Cutting 2-vinylnaphthalene into fragments: lower bounds in the Hubbard model

The molecule is C₁₂H₁₀, with the SMILES C=Cc1ccc2ccccc2c1. Its 12 carbons, numbered in that order, have one π orbital each, and the 13 bonds are 1–2–…–12, 3–12 and 6–11. The Hamiltonian is H = −t Σ hᵢⱼ + U Σ nᵢ↑nᵢ↓, where hᵢⱼ = Σσ (c†ᵢσ cⱼσ + h.c.) hops along a bond. Here t = 1 and U = 2, so energies are in units of t.

We bound E₀, the lowest energy of this finite lattice model with 12 π electrons, using interacting pieces of at most six atoms.

Bounds are rounded outwards (lower ones down, upper ones up), unless marked “about”. Gaps and percentages come from the printed numbers.

From above, the best determinant found, which breaks spin symmetry with |n↑ − n↓| up to 0.18, gives −10.111 and a Lanczos vector of spin 0 over 853,776 determinants gives E₀ ≤ −10.962, with a hopping energy of −15.3. For a lower bound, put xᵢ = nᵢ − 1 and qᵢ = xᵢ²/2. Since Σxᵢ = 0, the on-site terms equal 2Σqᵢ. If H is cut into pieces, E₀ is at least the sum of their lowest eigenvalues, each taken over all electron numbers N and spins S (Anderson's bound).

Start with the bonds. Each term is shared equally among those of the 13 pieces that contain it. Like pieces share a row.

piece | how many | N, S | energy ≥
−h₁₂ + 2q₁ + q₂ | 1 | 2, 0 | −1.3861
−h₂₃ + q₂ + (2/3)q₃ | 7 | 2, 0 | −1.6263
−h₄₅ + q₄ + q₅ | 4 | 2, 0 | −1.5616
−h₆,₁₁ + (2/3)(q₆ + q₁₁) | 1 | 2, 0 | −1.6943

So E₀ ≥ −1.3861 − 7×1.6263 − 4×1.5616 − 1.6943 = −20.7109. The pieces' ground states disagree: ⟨q₂⟩ is 0.162 in {1, 2} but 0.199 in {2, 3} (the trial state has 0.163). Moving a little of a term to the piece where it contributes the higher energy raises the sum.

The next table tunes the shares, then adds a free-electron piece that spans the whole graph (its minimum is −Σ|one-electron levels|), and then lets overlapping pieces trade terms Sᵢ·Sⱼ, xᵢxⱼ and longer hops that cancel in the sum. A piece that lies inside a larger one is dropped. A linking piece is a bond that those rings miss, with its neighbours if that makes at most six.

pieces | how many | atoms in each | equal | tuned | free piece | trades | gap/hopping energy | seconds
bonds | 13 | 2 | −20.711 | −20.684 | −14.413 | −14.413 | 23% | 2.1
stars (an atom and its neighbours) | 11 | 3–4 | −13.196 | −12.214 | −12.178 | −12.153 | 7.8% | 3.7
connected triples | 17 | 3 | −14.318 | −13.404 | −12.625 | −12.586 | 11% | 4.6
hexagons with linking pieces | 3 | 5–6 | −12.445 | −12.300 | −11.905 | −11.714 | 4.9% | 6.8
connected sets of four | 25 | 4 | −14.402 | −12.123 | −12.079 | −11.612 | 4.2% | 23
bonds with all their neighbours | 12 | 4–6 | −13.322 | −12.005 | −11.966 | −11.354 | 2.6% | 22

For the bonds with all their neighbours, the three steps remove 56%, 2% and 26% of the equal shares' gap. The connected sets of four end above the hexagons with linking pieces, although the latter have up to six atoms. Without the free piece, the tuned bonds do worse than simply dropping U, which gives about −16.11.

Here is a whole certificate on the hexagons with linking pieces, with the shares from the column “trades” rounded. A piece's slack is its mean in the trial state less its bound.

piece | copies | N, S | energy ≥ | slack
−(h₁₂ + h₂₃) − 0.05(h₁₄ + h₁,₁₂) − 0.4h₃₄ − 0.45h₃,₁₂ + 2(q₁ + q₂) + 2.15q₃ + 0.25q₄ + 0.5q₁₂ + 0.25x₃x₄ + 0.35x₃x₁₂ + 0.05x₄x₁₂ + 0.25S₃·S₄ + 0.2S₃·S₁₂ + 0.55S₄·S₁₂ | 1 | 4, 0 or 6, 0 | −2.460 | 0.098
−0.45(h₃₄ + h₁₁,₁₂) − 0.15h₃₆ − 0.4h₃,₁₂ − 0.9h₄₅ − 0.05h₄,₁₁ − 0.6h₅₆ + 0.05h₅,₁₂ − 0.2h₆,₁₁ − 0.15q₃ + 1.75q₄ + 2q₅ + 0.9q₆ + 1.3q₁₁ + 1.5q₁₂ − 0.25x₃x₄ − 0.35x₃x₁₂ − 0.05x₄x₁₂ − 0.25S₃·S₄ − 0.2S₃·S₁₂ − 0.55S₄·S₁₂ + 0.05S₆·S₁₁ | 1 | 6, 0 | −2.302 | 0.294
−0.6h₆₇ − 0.15(h₆₉ + h₆,₁₁) − (h₇₈ + h₈₉ + h₉,₁₀) − 0.2h₈,₁₁ − 0.55h₁₀,₁₁ + 1.1q₆ + 2(q₇ + q₈ + q₉ + q₁₀) + 0.7q₁₁ − 0.05S₆·S₁₁ | 1 | 6, 0 | −3.487 | 0.197
0.05(h₁₄ + h₁,₁₂ + h₄,₁₁) − 0.15(h₃₄ + h₃,₁₂) + 0.15(h₃₆ + h₆₉) − 0.1h₄₅ − 0.4(h₅₆ + h₆₇) − 0.05h₅,₁₂ − 0.65h₆,₁₁ + 0.2h₈,₁₁ − 0.45h₁₀,₁₁ − 0.55h₁₁,₁₂ | 1 | free | −3.488 | 0.186

So E₀ ≥ −2.460 − 2.302 − 3.487 − 3.488 = −11.737. The slacks add up to 0.775, which is this certificate's gap, and 38% of that lies in the piece on {3, 4, 5, 6, 11, 12}. The best entry in the table of all the cuts gives −11.354 ≤ E₀ ≤ −10.962.